The best shape of cluster for the extended Hubbard model on the hyperkagome lattice at n = 7/4

Spin-½ electrons move on an infinite three-dimensional lattice with sites A, B, C, D, E and F in each cell. Each cell's bonds, with the far end's cell offset in brackets, are A–B, A–C, A–D, B–C, B–E, C–F, D–B(1,0,0), D–E(1,0,0), E–C(0,1,0), E–F(0,1,0), F–A(0,0,1), F–D(0,0,1). Each site has four bonds.

  H = Σ_bonds [−t T_ij + V n_i n_j] + Σ_sites U d_i,

with T_ij = Σ_σ (c†_iσ c_jσ + h.c.), n_i = n_i↑ + n_i↓ and d_i = n_i↑ n_i↓. Here t = 1, V = 1 and U = 16. There are n = 7/4 electrons per site, or 21/2 per cell, and e is the ground-state energy per site.

Which of these clusters of seven sites gives the highest lower bound on e? Sites are named by position, so B100 is site B of cell (1,0,0).
  (a) A000 B000 D000 E000 A010 C010 E100
  (b) A000 B000 C000 D000 E100 F110 A111
  (c) A000 B000 C000 D000 E000 F010 E100
  (d) A000 B000 C000 D000 E000 F000 D001
  (e) A000 B000 C000 D000 E000 C010 F010
  (f) A000 B000 D000 B100 E100 C110 F110
  (g) A000 D000 A100 B100 E100 C110 F110
  (h) A000 D000 B100 E100 C110 F110 A111
  (i) D010 E100 A110 B110 C110 E110 F110

Bounds are rounded outwards (lower ones down, upper ones up), and a tiny safety margin can shift even round values. Gaps come from the printed numbers.

Averaging a ground state over the lattice's symmetries keeps its energy and gives equivalent terms equal means. All sites are equivalent. So if a cluster operator h has the same total coefficient, for each type of term, as one cell of H − μ Σ n_i, then 6e − 10.5μ = ⟨h⟩, which is at least the lowest level λ of h over all sectors of particle number and Sᶻ. Each bound has its own best μ, and a cluster's means refer to a mixture of the lowest states of h with the right density. A cell has twelve bonds, so with the sites numbered as listed, equal weights are:
cluster | bonds | shape | weight of a bond | of a site
(a) | 12 13 24 37 46 56 | path | 2 | 6/7
(b) | 12 13 14 23 45 56 67 | triangle, four dangling sites | 12/7 | 6/7
(c) | 12 13 14 23 25 47 56 | triangle, four dangling sites | 12/7 | 6/7
(d) | 12 13 14 23 25 36 67 | triangle, four dangling sites | 12/7 | 6/7
(e) | 12 13 14 23 25 56 57 67 | two triangles, one dangling site | 3/2 | 6/7
(f) | 12 13 34 35 45 56 57 67 | two triangles, two dangling sites | 3/2 | 6/7
(g) | 12 24 25 34 45 56 57 67 | two triangles, two dangling sites | 3/2 | 6/7
(h) | 12 23 24 34 45 46 56 67 | two triangles, two dangling sites | 3/2 | 6/7
(i) | 14 16 25 27 34 35 45 46 57 | three triangles | 4/3 | 6/7

Upper bounds come from trial states. Uncorrelated sites, filled at random so as to minimize just the on-site terms, have energy 18.125. A Hartree–Fock state in a doubled cell (local spins up to 0.26, a net spin of 0.12 per site, densities that differ by up to 0.39 on equivalent sites) gives e ≤ 17.5791. Separate rods holding 19/24 of the bonds, in matrix-product states of bond dimension 50, give e ≤ 17.6038. A gap is the distance from a lower bound to 17.5791, relative to the energy 18.125 − 17.5791 = 0.5459 gained over the uncorrelated sites.

Each bound is at its best μ. N lists the particle numbers in one optimal mixture, with uncertified probabilities.
cluster | equal weights | optimized weights | gap | N | seconds
(a) | 16.7889 | 17.0813 | 91% | 12 (0.75), 13 (0.25) | 0.9
(b) | 16.8816 | 17.4999 | 15% | 11 (0.10), 12 (0.58), 13 (0.29), 14 (0.03) | 0.7
(c) | 16.6953 | 17.4999 | 15% | 11 (0.12), 12 (0.53), 13 (0.34), 14 (0.01) | 0.6
(d) | 16.5618 | 17.4999 | 15% | 11 (0.07), 12 (0.62), 13 (0.30), 14 (0.01) | 0.8
(e) | 16.9167 | 17.4999 | 15% | 11 (0.066), 12 (0.625), 13 (0.302), 14 (0.007) | 0.9
(f) | 16.6836 | 17.4999 | 15% | 11 (0.04), 12 (0.68), 13 (0.27), 14 (0.01) | 0.6
(g) | 16.6011 | 17.4999 | 15% | 11 (0.005), 12 (0.741), 13 (0.252), others (0.002) | 0.5
(h) | 16.6492 | 17.4999 | 15% | 12 (0.748), 13 (0.251), others (0.001) | 0.6
(i) | 16.7332 | 17.5024 | 14% | 12 (0.75), 13 (0.25) | 0.8

Cluster (i) is best after optimization, while with equal weights (e) is best. Reweighting helps (d) most, by 0.9381.

The weights of (a), at μ = 26.98, round to
  h = −6.02(T_12 + T_24)/2 − 4.25(T_13 + T_46)/2 − 1.73(T_37 + T_56)/2 + 41.99(d_1 + d_4)/2 + 24.86 d_2 + 23.82(d_3 + d_6)/2 + 5.33(d_5 + d_7)/2 + 5.92(n_1 n_2 + n_2 n_4)/2 + 4.19(n_1 n_3 + n_4 n_6)/2 + 1.89(n_3 n_7 + n_5 n_6)/2 − 69.87(n_1 + n_4)/2 − 41.2 n_2 − 40.42(n_3 + n_6)/2 − 10.39(n_5 + n_7)/2.
With 0, 1, 2, … electrons the lowest levels are about 0.00, −43.39, −78.20, −108.40, −127.88, −146.16, −158.26, −165.90, −171.57, −175.55, −178.52, −180.16, −180.802, −180.802, −179.76. The proved minimum gives e ≥ [−180.8023 + 26.98 × 10.5]/6 ≥ 17.0812. A separate certificate, not shown, has less rounded coefficients, and its own minimum over all particle numbers gives 17.0813.

The weights of (b), at μ = 26, round to
  h = −8(T_12 + T_13)/2 − 4 T_23 + 14.93 d_1 + 27.76(d_2 + d_3)/2 + 12.77 d_4 + 13 d_5 + 13.06 d_6 + 14.48 d_7 − 1.1(n_1 n_2 + n_1 n_3)/2 + 1.64 n_1 n_4 + 2.95 n_2 n_3 + 3.59 n_4 n_5 + 1.41 n_5 n_6 + 3.51 n_6 n_7 − 20.01 n_1 − 45.35(n_2 + n_3)/2 − 23.22 n_4 − 22.99 n_5 − 22.92 n_6 − 21.51 n_7.
The levels are about 0.00, −29.91, −55.85, −78.84, −100.98, −118.98, −136.97, −149.94, −157.84, −162.83, −167.59, −168.005, −168.015, −168.010, −168.000. The proved minimum gives e ≥ [−168.0151 + 26 × 10.5]/6 ≥ 17.4974. A separate certificate with less rounded coefficients gives 17.4999.

For (i), at μ = 25.71, h is the sum over rows of the coefficient times the average of the operators.
operators | equal share | mean at equal shares (uncertified) | optimized coefficient, rounded
T_ij, total −12:
  T_14, T_25, T_46, T_57 | 4/9 | 0.33 | −7.33
  T_16, T_27 | 2/9 | −0.07 | −3.6
  T_34, T_35 | 2/9 | 0.15 | −0.48
  T_45 | 1/9 | 0.70 | −0.59
d_i, total 96:
  d_1, d_2, d_6, d_7 | 4/7 | 0.97 | 56.68
  d_3 | 1/7 | 0.97 | 17.25
  d_4, d_5 | 2/7 | 0.22 | 22.07
n_i n_j, total 12:
  n_1 n_4, n_2 n_5, n_4 n_6, n_5 n_7 | 4/9 | 2.35 | 11.34
  n_1 n_6, n_2 n_7 | 2/9 | 3.86 | 0.15
  n_3 n_4, n_3 n_5 | 2/9 | 2.37 | 0.61
  n_4 n_5 | 1/9 | 1.41 | −0.1
n_i, total −154.26:
  n_1, n_2, n_6, n_7 | 4/7 | 1.97 | −86.33
  n_3 | 1/7 | 1.97 | −18.49
  n_4, n_5 | 2/7 | 1.21 | −49.44
The levels are about 0.00, −27.12, −53.60, −75.80, −97.67, −115.67, −130.88, −145.92, −154.24, −161.86, −163.61, −164.948, −164.946, −164.938, −164.52. The proved minimum gives e ≥ [−164.9485 + 25.71 × 10.5]/6 ≥ 17.5010. A separate certificate with less rounded coefficients gives 17.5024. Equal weights let ⟨n_1 n_6⟩ exceed ⟨n_4 n_5⟩ by 2.45, and the optimum brings both to about 3.00.

The gap 0.0767 of (i) splits among the terms of H by the difference of their uncertified means:
term | coefficient per site | mean in the bound | in the best trial state | part of the gap
T_ij | −2 | 0.24994 | 0.24230 | 0.0153
d_i | 16 | 0.75000 | 0.75000 | 0.0000
n_i n_j | 2 | 3.00115 | 3.03183 | 0.0614

Two shapes can share H, each adding its own λ. Pairing (i) with (a), (b), (c), (d), (e), (f), (g) or (h) gains nothing at this precision.

Result: 17.5024 ≤ e ≤ 17.5791, a gap of 14%. The lower bound comes from the separate certificate for cluster (i).

With U and V set to zero, the optimized bounds become (a) −1.0001, (b) −0.5001, (c) −0.5001, (d) −0.5001, (e) −0.5001, (f) −0.5001, (g) −0.5001, (h) −0.5001 and (i) −0.5001, so now (b), (c), (d), (e), (f), (g), (h) and (i) tie for best.